Casimir inequalities for a spin-½ Heisenberg strip with five sites and five squares per cell

Each cell n ∈ ℤ has spins aₙ, bₙ, cₙ, dₙ and fₙ of length ½ (ħ = 1), and

H = Σₙ [aₙ·bₙ + aₙ·cₙ + dₙ·aₙ₊₁ + fₙ·aₙ₊₁ + bₙ·dₙ + bₙ·fₙ + cₙ·dₙ + cₙ·fₙ].

Bound the ground-state energy per cell, e, in exact rationals by adding angular momenta.

Bounds and percentage ranges are rounded outwards (lower ends down, upper ends up), but a fraction's decimal after ≈ is rounded to the nearest. The gap and percentages come from the printed bounds.

Averaged over n, let x = ⟨aₙ·bₙ + aₙ·cₙ + dₙ·aₙ₊₁ + fₙ·aₙ₊₁⟩/4 and y = ⟨bₙ·dₙ + bₙ·fₙ + cₙ·dₙ + cₙ·fₙ⟩/4, so that e = 4x + 4y. A block here is two groups of spins, with one coupling inside each and one between them. The pairs in a group of total length A add up to [A(A + 1) − Σs(s + 1)]/2, and groups of lengths A ≥ B have a scalar product in [−B(A + 1), AB]. A block's lowest level, averaged over its images under the lattice's symmetries, is a linear inequality on the means, and a linear program combines these.

Single bonds give x ≥ −3/4 and y ≥ −3/4, so e ≥ −3 − 3 = −6.

Blocks of three spins:
- b₁·(a₁ + d₁) ≥ −½×(1 + 1), so x + y ≥ −1 (the last optimum had −3/2).
Then e = 4(x + y) ≥ −4. An optimal point is x = −1/2, y = −1/2.

Blocks of four spins:
- a₂·(d₁ + f₁ + b₂) ≥ −½×(3/2 + 1), so x ≥ −5/12 (was −1/2).
- b₁·(a₁ + d₁ + f₁) ≥ −½×(3/2 + 1), so x + 2y ≥ −5/4 (was −3/2).
Then e = 2x + 2(x + 2y) ≥ −5/6 − 5/2 = −10/3 ≈ −3.3333. An optimal point is x = −5/12, y = −5/12.

Blocks of five spins:
- a₂·(d₁ + f₁ + b₂ + c₂) ≥ −½×(2 + 1), so x ≥ −3/8 (was −5/12).
Then e = 2x + 2(x + 2y) ≥ −3/4 − 5/2 = −13/4 = −3.25. An optimal point is x = −3/8, y = −7/16. Such blocks of six gain nothing in x and y alone.

All two-group blocks of up to six among seven consecutive spins (ordered a₁, b₁, c₁, d₁, f₁, a₂, …), with 10 unknowns, stay at −13/4.

From above, take products of blocks in which two groups at full length are coupled to their least total spin. The projection theorem gives the moments, and a bond between blocks has their product. Periods of 1 and 2 cells were searched.
- Single spins, repeated every two cells: point a₁, d₁, f₁, b₂, c₂ up and b₁, c₁, a₂, d₂, f₂ down. Then x = −1/4 and y = −1/4, so e ≤ −2.
- Pairs: nothing lower was found.
- Up to five spins, repeated every two cells: couple a₁ + d₁ + f₁ (spin 3/2) with b₁ + c₁ (spin 1) to total spin ½, pointing up, so that, for example, ⟨a₁·b₁⟩ = −5/12, ⟨aᶻ₁⟩ = 5/18 and ⟨bᶻ₁⟩ = −1/6; likewise a₂ + d₂ + f₂ with b₂ + c₂, pointing down. Then x = (−4×5/12 − 4×25/324)/8 = −20/81 and y = −5/12, so e ≤ −215/81 ≈ −2.6543.

Numerically, weighted clusters of 13 spins certify e ≥ −3.042 (0.5 s for the best cluster tried), and a matrix-product state of bond dimension 32 certifies e ≤ −2.992 (2 s). The gap between the rational bounds −13/4 and −215/81 is 0.596, about 20% of |e| ≈ 2.992. By the numerical bounds, the rational lower bound's own error is 34 to 44% of that gap.

The matrix-product state has x = −0.335 and y = −0.413 (uncertified). Its excess over −13/4 is the sum of each inequality's slack times its multiplier:

inequality | slack | multiplier | product
x ≥ −3/8 | 0.040 | 2 | 0.080
x + 2y ≥ −5/4 | 0.089 | 2 | 0.178

These products, from the rounded means, add up to 0.258.

With coupling J on the y bonds, e = 4x + 4Jy. Other blocks then matter too:
- d₁·(b₁ + c₁) ≥ −½×(1 + 1), so y ≥ −1/2.

J | optimal x, y | e ≥
0 to 2 | −3/8, −7/16 | −3/2 − (7/4)J
2 to 4 | −1/4, −1/2 | −1 − 2J